Two-electron density-matrix bounds for cyclic CH₄NP with P–H4 at 2.9 Å, (4e, 4o)

The model geometry is C1, with these bond lengths in Å: C–N 1.44; C–P 1.84; P–N 1.79; C–H1 1.09; C–H2 1.09; N–H3 1.02; P–H4 1.43. Angles: H1–C–N 115°, H2–C–N 119°, H3–N–C 113°, H4–P–C 98°. Dihedrals: P–C–N–H3 −105°, H1–C–N–P −112°, H2–C–N–P 106°, H4–P–C–N −90°. From there P–H4 is set to 2.9 Å, the pieces moving rigidly. H is the Coulomb Hamiltonian of 4 electrons in the 4 natural orbitals of a singlet CASSCF/cc-pVDZ solution, with 14 inner orbitals kept full. This finite model is defined by its integrals in double precision, and its lower bounds say nothing about the continuum.

Orbitals (main atomic weights):
1: σ(C–N); N 2p 51%, C 2p 37%
2: σ(P–H4); H4 1s 51%, P 3p 46%
3: σ*(P–H4); P 3p 49%, H4 1s 48%
4: σ*(C–N); C 2p 39%, N 2p 32%

The determinant Φ with occupations |2200⟩ lies at −435.1520 hartree. E is H's lowest singlet eigenvalue, in millihartree (mEh) from there, and −E will be called the correlation energy. How closely does each positivity condition bound E, and what does it forbid?

Energy bounds are rounded outwards (lower ones down, upper ones up). The gaps and percentages that follow come from the printed numbers, and are rounded up where marked ≤ and down where marked ≥.

⟨H⟩ is linear in the one- and two-electron density matrices (the moments), so its minimum under conditions that every state obeys is a lower bound, here certified in interval arithmetic. The minimizing moments are called the optimum. With annihilators a, occupations n = a†a and their total N, ⟨B†B⟩ ≥ 0 for any linear combination B of monomials aa (D), a†a† (Q) or a†a (G). For aaa (T1) or a†aa (T2), the three-electron terms cancel in ⟨B†B + BB†⟩ ≥ 0. The moments are spin-invariant, and obey the sum rules ⟨X(N − 4)⟩ = ⟨XS_z⟩ = 0 for X = 1 or a†a. So the 4 electrons form 3 singlet and 3 triplet pairs, as do the 4 holes. The 86 distinct moments fill blocks of these sizes.
operators | size
D, Q, spin 0 | 10
D, Q, spin 1 | 6
G, spin 0 | 16
G, spin 1 | 16
T1, spin 1/2 | 20
T1, spin 3/2 | 4
T2, spin 1/2 | 64
T2, spin 3/2 | 24

H couples Φ by V = 163 mEh to a function with occupations |2020⟩ that lies Δ = 180 above it, so those two alone reach about Δ/2 − √(V² + Δ²/4) = −96. Full CI (20 singlet functions) gives a state Ψ with the leading weights |2200⟩ 0.735, |2020⟩ 0.255, |0202⟩ 0.0074, |0022⟩ 0.0026 and occupations 1.980, 1.485, 0.515, 0.020. Ψ proves E ≤ −114.0650 and is numerically exact, so a lower bound's gap to that is its own slack. Among cheaper upper bounds, CISD (15 functions) gives −108.8 and CISDT (19 functions) gives −108.8.

In the ladder, Pauli caps each spin orbital at one electron. An eigenvalue is the least value of a condition's mean square over B with coefficients of norm 1, and the last column has those below −10⁻⁵ of the next two conditions, at each optimum.
conditions | E ≥ | gap | gap over −E | seconds | eigenvalues
D | −826 | 711.935 | 624% | 0.01 | Q −1.0, G −2.0
D+Pauli | −826 | 711.935 | 624% | 0.01 | Q −1.0, G −2.0
DQ | −119.57 | 5.505 | 4.8% | 0.01 | G −0.12, T1 −0.073
DG | −114.1155 | 0.0505 | 0.044% | 0.01 | Q −0.024, T1 −0.023
DQG | −114.0763 | 0.0113 | 0.0099% | 0.02 | T1 −0.00011, T2 −0.00022
DQG+T1 | −114.0653 | 0.0003 | 0.00026% | 0.02 | T2 −0.00001
DQG+T2 | −114.0651 | 0.0001 | ≤ 0.000088% | 0.05 | –
DQG+T1+T2 | −114.0651 | 0.0001 | ≤ 0.000088% | 0.05 | –

The D+Pauli optimum violates Q, for example on orbital 1 [σ(C–N)]. For B = a†₁↑a†₁↓, B†B = (1−n₁↑)(1−n₁↓) = 1 − n₁↑ − n₁↓ + n₁↑n₁↓ has the mean 0.010 in Ψ, but −0.992 in that optimum. In all, Q closes 99.2% of the D+Pauli gap. Imposing this inequality alone gives E ≥ −224.8, or 85% of the gain from Q.

The DQ optimum violates G, for example on orbitals 1 [σ(C–N)], 2 [σ(P–H4)], 3 [σ*(P–H4)] and 4 [σ*(C–N)]. Take B₁ = a†₃↑a₂↑, B₂ = a†₂↓a₃↓ and B₃ = a†₁↑a₄↑.
rounded mean of | Ψ | DQ
B₁†B₁ = n₂↑(1−n₃↑) = n₂↑ − n₂↑n₃↑ | 0.742 | 0.745
B₂†B₂ = (1−n₂↓)n₃↓ = n₃↓ − n₂↓n₃↓ | 0.258 | 0.255
B₃†B₃ = (1−n₁↑)n₄↑ = n₄↑ − n₁↑n₄↑ | 0.010 | 0.010
B₁†B₂ = a†₂↑a₃↑a†₂↓a₃↓ = a†₂↑a†₂↓a₃↓a₃↑ | −0.437 | −0.442
B₁†B₃ = a†₂↑a₃↑a†₁↑a₄↑ = −a†₁↑a†₂↑a₄↑a₃↑ | 0.000 | −0.076
B₂†B₃ = a†₃↓a₂↓a†₁↑a₄↑ = −a†₁↑a†₃↓a₄↑a₂↓ | 0.000 | −0.014
For B = B₁ + 2B₂ + 2B₃, the last column gives ⟨B†B⟩ = 0.745 + 4×0.255 + 4×0.010 − 4×0.442 − 4×0.076 − 8×0.014 = −0.379, against 0.066 in Ψ. In all, G closes 99.8% of the DQ gap. Imposing this 3×3 block alone gives E ≥ −116.30, or 60% of the gain from G.

The DG optimum violates Q, for example on orbitals 1 [σ(C–N)], 2 [σ(P–H4)] and 3 [σ*(P–H4)]. Take B₁ = a†₃↑a†₃↓, B₂ = a†₂↑a†₂↓ and B₃ = a†₁↑a†₁↓.
rounded mean of | Ψ | DG
B₁†B₁ = (1−n₃↑)(1−n₃↓) = 1 − n₃↑ − n₃↓ + n₃↑n₃↓ | 0.742 | 0.742
B₂†B₂ = (1−n₂↑)(1−n₂↓) = 1 − n₂↑ − n₂↓ + n₂↑n₂↓ | 0.258 | 0.257
B₃†B₃ = (1−n₁↑)(1−n₁↓) = 1 − n₁↑ − n₁↓ + n₁↑n₁↓ | 0.010 | 0.010
B₁†B₂ = a₃↓a₃↑a†₂↑a†₂↓ = a†₂↑a†₂↓a₃↓a₃↑ | −0.437 | −0.437
B₁†B₃ = a₃↓a₃↑a†₁↑a†₁↓ = a†₁↑a†₁↓a₃↓a₃↑ | 0.000 | 0.016
B₂†B₃ = a₂↓a₂↑a†₁↑a†₁↓ = a†₁↑a†₁↓a₂↓a₂↑ | 0.000 | −0.036
For B = B₁ + 2B₂ + 2B₃, the last column gives ⟨B†B⟩ = 0.742 + 4×0.257 + 4×0.010 − 4×0.437 + 4×0.016 − 8×0.036 = −0.162, against 0.066 in Ψ. In all, Q closes 78% of the DG gap. Imposing this 3×3 block alone gives E ≥ −114.0954, or 51% of the gain from Q. All of Q on these 3 orbitals gives E ≥ −114.0798, or 91% of that gain.

The DQG optimum violates T1, for example on orbitals 2 [σ(P–H4)], 3 [σ*(P–H4)] and 4 [σ*(C–N)]. Take B₁ = a₃↓a₃↑a₂↑ and B₂ = a₄↓a₃↑a₂↑ (braces are anticommutators).
rounded mean of | Ψ | DQG
{B₁†, B₁} = n₂↑n₃↑n₃↓ + (1−n₂↑)(1−n₃↑)(1−n₃↓) = 1 − n₂↑ − n₃↑ − n₃↓ + n₂↑n₃↑ + n₂↑n₃↓ + n₃↑n₃↓ | 0.00001 | 0.00001
{B₂†, B₂} = n₂↑n₃↑n₄↓ + (1−n₂↑)(1−n₃↑)(1−n₄↓) | 0.00000 | 0.00000
{B₁†, B₂} = [n₂↑n₃↑ − (1−n₂↑)(1−n₃↑)]a†₃↓a₄↓ = −(1 − n₂↑ − n₃↑)a†₃↓a₄↓ | 0.00000 | 0.00005
In the last column B₂ has a mean square of about zero, which by Cauchy–Schwarz leaves no room for such a cross term. For B = B₁ − B₂, ⟨B†B + BB†⟩ = 0.00001 + 0.00000 − 2×0.00005 = −0.00009, against 0.00001 in Ψ. In all, T1 closes 97% of the DQG gap. Imposing this 2×2 block alone gives E ≥ −114.0757, or 5.5% of the gain from T1. All of T1 on these 3 orbitals gives E ≥ −114.0756, or 6.4% of that gain.

T2 closes 99.1% of the DQG gap. Its eigenvalue −0.00022 at that optimum belongs to B = 0.35 a†₁↓a₃↓a₁↑ + 0.32 n₁↓a₁↑ + 0.31 a†₃↑a₄↑a₁↑ − 0.27 a†₁↓a₂↓a₁↑ + 0.24 a†₃↓a₄↑a₁↓ + …

The optima's moments, here and above, are uncertified. In this selection, n with no arrow counts both spins.
rounded mean of | Ψ | DQG+T1+T2 | DQG+T1 | DQG | DQ
n₁ | 1.980 | 1.980 | 1.980 | 1.980 | 1.979
n₂ | 1.485 | 1.485 | 1.485 | 1.485 | 1.490
n₃ | 0.515 | 0.515 | 0.515 | 0.515 | 0.510
n₄ | 0.020 | 0.020 | 0.020 | 0.020 | 0.021
a†₃↑a†₃↓a₂↓a₂↑ | −0.437 | −0.437 | −0.437 | −0.437 | −0.442
a†₄↑a†₄↓a₁↓a₁↑ | −0.099 | −0.099 | −0.099 | −0.099 | −0.124

So −114.0651 ≤ E ≤ −114.0650. CISD provably holds at least 108.8/114.0763 ≥ 95.3% of the correlation energy by DQG, and 108.8/114.0651 ≥ 95.3% by DQG+T1+T2.